Casimir bounds for Fe₇ as a 7-site fragment of the simple cubic lattice

All 7 sites are Fe³⁺ (s = 5/2). H = Σ J Sᵢ·Sⱼ over 7 bonds (model values, cm⁻¹):
J = 30 on 3–5
J = 20 on 1–4, 2–4, 6–7
J = 10 on 3–4, 3–6, 5–7
Bound E₀, the lowest of its 279,936 energies, by splitting H into solvable pieces.

Bounds are rounded outwards (lower ones down, upper ones up). Gaps, the slack and its shares come from the printed numbers.

If H is a sum of pieces, E₀ is at least the sum of their lowest eigenvalues. S(A) sums the spins on the sites A, so S(A)² = Σ s(s+1) + 2Σ Sᵢ·Sⱼ. Two such spins of sizes a and b, coupled to c (written a ⊗ b → c), have S(A)·S(B) = [c(c+1) − a(a+1) − b(b+1)]/2. Images are under (1 2).

Minimizing each bond, E₀ ≥ −3×20×(5/2)×(5/2 + 1) − 3×10×(5/2)×(5/2 + 1) − 30×(5/2)×(5/2 + 1) = −1050. That would need S₃·S(4,5,6) = −3×8.75 = −26.25, below its minimum −21.25.

A star is a site with some of its neighbours. A linear program shares the couplings among stars:
  10 S₃·S(4,5) ≥ −10×(5/2)×(5 + 1) = −150
  10 S₃·S(5,6) ≥ −10×(5/2)×(5 + 1) = −150
  20 S₄·S(1,2) ≥ −20×(5/2)×(5 + 1) = −300
  10 S₅·S(3,7) ≥ −10×(5/2)×(5 + 1) = −150
  20 S₆·S₇ ≥ −20×(5/2)×(5/2 + 1) = −175
Pairs in several pieces get their full J: 3×10 = 30 on 3–5. So E₀ ≥ −150 − 150 − 300 − 150 − 175 = −925. Bicliques such as S(3,7)·S(5,6) gain nothing.

Any state's mean energy bounds E₀ from above. A collinear state with 4, 5, 6 down satisfies every bond and gives −187.5 − 3×125 − 3×62.5 = −750. In a coupled state Sᵢ acts as gᵢS(A) (projection theorem), with g = 1 at first. Joining A to B adds the energy K times the product S(A)·S(B), where K = Σ J gᵢgⱼ over the bonds between them:
  Align S(1,2) to 5: g = 1/2.
  Align S(3,7) to 5: g = 1/2.
  Align S(5,6) to 5: g = 1/2.
  S(1,2) with S₄, 5 ⊗ 5/2 → 5/2: product (8.75 − 30 − 8.75)/2 = −15, K = 2×20×(1/2) = 20, energy −300; g scales by (30 − 15)/8.75 = 12/7 and −5/7.
  S(1,2,4) with S(3,7), 5/2 ⊗ 5 → 15/2: product (63.75 − 8.75 − 30)/2 = 12.5, K = 10×(−5/7)×(1/2) = −25/7, energy −625/14; g scales by (8.75 + 12.5)/63.75 = 1/3 and 2/3.
  S(1,2,3,4,7) with S(5,6), 15/2 ⊗ 5 → 5/2: product (8.75 − 63.75 − 30)/2 = −42.5, K = 30×(1/3)×(1/2) + 2×10×(1/3)×(1/2) + 20×(1/3)×(1/2) = 35/3, energy −2975/6.
So E₀ ≤ −300 − 625/14 − 2975/6 = −17650/21, with S = 5/2.

method | certified E₀ | relative gap to −873.37
7 bonds | ≥ −1050.00 | 20%
+ 11 stars | ≥ −925.00 | 5.9%
+ 1 biclique | ≥ −925.00 | 5.9%
+ mixtures of S(A)², S(B)², S(A)·S(B) (<0.1 s) | ≥ −925.00 | 5.9%
SDP, ⟨O†O⟩ ≥ 0 for O linear in the spins (16 moments, <0.1 s) | ≥ −1050.01 | 20%
SDP, O quadratic (167 moments, <0.1 s) | ≥ −875.34 | 0.23%
collinear | ≤ −750.00 | 14%
coupled | ≤ −840.47 | 3.8%
matrix-product state (27 multiplets kept, S = 5/2, 0.6 s) | ≤ −873.37 | 0

Uncertified ⟨Sᵢ·Sⱼ⟩, averaged over images, in the matrix-product state (coupled state in brackets): −7.38 (−7.50) on 1–4, −5.42 (−4.46) on 3–4, −7.83 (−7.08) on 3–5, −6.45 (−7.08) on 3–6, −6.60 (−7.08) on 5–7, −7.94 (−7.08) on 6–7. The last split's slack, −873.37 + 925 = 51.63, divides among its pieces by how far their means in that state (from unrounded correlations) exceed their minima:
piece | mean | minimum | share with images
10 S₃·S(4,5) | −132.5 | −150 | 34%
20 S₆·S₇ | −158.7 | −175 | 32%
10 S₃·S(5,6) | −142.8 | −150 | 14%
10 S₅·S(3,7) | −144.3 | −150 | 11%
20 S₄·S(1,2) | −295.1 | −300 | 9%